Weighted clusters for the spin-1/2 XXZ model on the martini lattice with centred triangles, J = (1, 1, 1), Δ = −0.25

Spins 1/2 sit on the infinite martini lattice with centred triangles. Its 2D cell has five sites (A1 to A3, B, C), and B(0,−1) is B shifted by (0,−1) cells. Each cell's nine bonds form three symmetry classes:
class 1, J₁ = 1: A1–A2, A1–A3, A2–A3 (making triangles)
class 2, J₂ = 1: A1–B(0,−1), A2–B, A3–B(−1,0) (making three-arm stars)
class 3, J₃ = 1: A1–C, A2–C, A3–C (spokes, making three-arm stars)
H = Σ J (SˣᵢSˣⱼ + SʸᵢSʸⱼ + Δ SᶻᵢSᶻⱼ) counts each bond once, with Δ = −0.25 and ħ = 1. Bound the ground-state energy per site, e.

Bounds are rounded outwards (lower ones down, upper ones up), and a tiny safety margin can shift even round values. Gaps and percentages come from the printed numbers.

Let t₁, t₂, t₃ be the means of ⟨SˣSˣ + SʸSʸ⟩ over each class and z₁, z₂, z₃ those of ⟨SᶻSᶻ⟩ over each class. Then e = 0.6 t₁ + 0.6 t₂ + 0.6 t₃ − 0.15 z₁ − 0.15 z₂ − 0.15 z₃. One bond splits by its total Sᶻ, with levels −0.4375, 0.5625, −0.0625. Term by term, e ≥ −(9/5) × 0.4375 = −0.7875.

Any state bounds e from above. These repeat a unit along the given cell vectors, perhaps with commuting or disjoint gates on top, so that interval arithmetic can evaluate them on the infinite lattice.
optimized unit | repeated by | e ≤
ten unentangled spins | (1,0) (1,−2) | −0.25 + 10⁻⁶
ten spins with 18 commuting gates exp(−iθSᶻSᶻ), one a bond, in local axes | (1,0) (1,−2) | −0.2896
one 15-site cluster | (1,1) (1,−2) | −0.2905
one 15-site cluster joined by one 4-site, one 3-site and one 2-site gate | (1,1) (1,−2) | −0.2961

For Anderson's cluster bound, spread one cell's total couplings, 3 for t₁, 3 for t₂, 3 for t₃, −0.75 for z₁, −0.75 for z₂ and −0.75 for z₃, over the matching terms in a cluster, to make an operator W. Averaged over its symmetry copies, ⟨W⟩ = 5e in the ground state, so e ≥ λ/5 for its lowest eigenvalue λ. The weights can be tuned, and other terms added with weights that cancel over equivalent places, since neither changes that average. These are five of 35 clusters tried with tuned weights, each the best trade-off of bound and simplicity in its size range, except IV, picked as a weaker contrast:
I, A1 with its four neighbours and two further sites: A1, C, B(0,−1), A2, A3, A2(0,−1), A3(1,−1)
II, A1 with its four neighbours and four further sites: A1, C, B(0,−1), A2, A3, A2(0,−1), A3(1,−1), B, B(−1,0)
III, B with its three neighbours and eight further sites: B, A1(0,1), A2, A3(1,0), C, C(1,0), A1, A1(1,0), A3, A2(1,0), B(0,−1), B(1,−1)
IV, a 9-site ring with three of its nine neighbours: A1, A3, B(−1,0), A2(−1,0), A1(−1,0), B(−1,−1), A3(0,−1), A2(0,−1), B(0,−1), C, C(−1,0), C(0,−1)
V, B with its three neighbours and nine further sites: B, A2, A1(0,1), A3(1,0), C, C(1,0), C(0,1), A1, A3, A1(1,0), A2(1,0), A2(0,1), A3(0,1)

The table has certified lower bounds on e, with the number of free weights in brackets. The gap is from a row's best bound to the best trial state's energy, relative to that energy's magnitude, 0.2961.
cluster | sites | bonds by class | equal weights | tuned weights | added pair terms | added four-site terms | gap | seconds
I | 7 | 3+3+3 | −0.3322 | −0.3206 (6) | −0.3182 (8) | −0.3174 (14) | 7.2% | 0.2
II | 9 | 3+5+3 | −0.3267 | −0.3187 (8) | −0.3159 (18) | not run | 6.7% | 0.5
III | 12 | 6+5+6 | −0.3335 | −0.3147 (12) | −0.3119 (32) | not run | 5.3% | 4
IV | 12 | 3+6+6 | −0.3646 | none free | none free | not run | 23% | 0.4
V | 13 | 9+3+9 | −0.3211 | −0.3112 (4) | none free | not run | 5.1% | 2
On V, tuned weights close 40% of the gap from −0.3211 and added pair terms none. The 9 sites of II beat the 12 of IV by 0.0487.

Number the sites of V from 1 to 13. Each row's terms share its weight evenly.
for | terms | equal weight | mean in a ground state of that W | tuned weight
t₁ | 2–8, 2–9, 3–12, 3–13, 4–10, 4–11 | 2 | −0.164 | 2.42
t₁ | 8–9, 10–11, 12–13 | 1 | 0.011 | 0.58
t₂ | 1–2, 1–3, 1–4 | 3 | −0.307 | 3
t₃ | 2–5, 3–7, 4–6 | 1 | 0.007 | 1.4
t₃ | 5–8, 5–9, 6–10, 6–11, 7–12, 7–13 | 2 | −0.256 | 1.6
z₁ | 2–8, 2–9, 3–12, 3–13, 4–10, 4–11 | −0.5 | −0.043 | −0.51
z₁ | 8–9, 10–11, 12–13 | −0.25 | 0.006 | −0.24
z₂ | 1–2, 1–3, 1–4 | −0.75 | −0.071 | −0.75
z₃ | 2–5, 3–7, 4–6 | −0.25 | 0.002 | −0.06
z₃ | 5–8, 5–9, 6–10, 6–11, 7–12, 7–13 | −0.5 | −0.128 | −0.69
Equal weights let t₃ be −0.256 on 5–8 but 0.007 on the equivalent 2–5. Tuning gives these two terms the weights 0.27 and 0.47, and both means become −0.143 in a mixture of the tuned W's lowest states. For total Sᶻ = 1/2, 3/2, 5/2, 7/2, 9/2, W's lowest levels are −1.5555, −1.5559, −1.5507, −1.5385, −1.4639, and no other sector goes below the least of them. With these rounded weights, interval Cholesky factorization proves W ≥ −1.5559, so e ≥ −0.3112.

So −0.3112 ≤ e ≤ −0.2961, which is 0.0461 to 0.0612 below the unentangled state's −0.25. Diagonalizing 10 sites with periods (1,0) (1,−2) gives an uncertified −0.3071.
uncertified mean | optimum of cluster V | best trial state | difference × coefficient in e
t₁ | −0.1140 | −0.1092 | 0.0029
t₂ | −0.2983 | −0.2790 | 0.0116
t₃ | −0.1435 | −0.1381 | 0.0032
z₁ | −0.0282 | −0.0257 | −0.0004
z₂ | −0.0686 | −0.0576 | −0.0017
z₃ | −0.0520 | −0.0476 | −0.0007
The last column adds up to 0.0149, which differs from cluster V's gap of 0.0151 owing to rounding.

Retuning cluster III, without added terms, at other values of Δ gives these bounds, beside some of its uncertified means:
Δ | e ≥ | z₁ | z₂ | z₃
−0.85 | −0.3826 | 0.25 | 0.25 | 0.25
−0.65 | −0.2980 | 0.11 | −0.01 | 0.13
−0.45 | −0.2973 | −0.02 | −0.07 | −0.03
−0.05 | −0.3356 | −0.04 | −0.08 | −0.06
0.15 | −0.3587 | −0.04 | −0.09 | −0.07
0.55 | −0.4106 | −0.05 | −0.11 | −0.07
Used as a trial state at another Δ, the original ground state has energy e + (0.6 z₁ + 0.6 z₂ + 0.6 z₃)(Δ + 0.25), which can't be below that row's bound. Since e ≤ −0.2961, Δ = 0.55 gives 0.6 z₁ + 0.6 z₂ + 0.6 z₃ ≥ (−0.4106 + 0.2961)/0.8 ≥ −0.144 and Δ = −0.65 gives 0.6 z₁ + 0.6 z₂ + 0.6 z₃ ≤ (−0.2980 + 0.2961)/(−0.4) ≤ 0.005.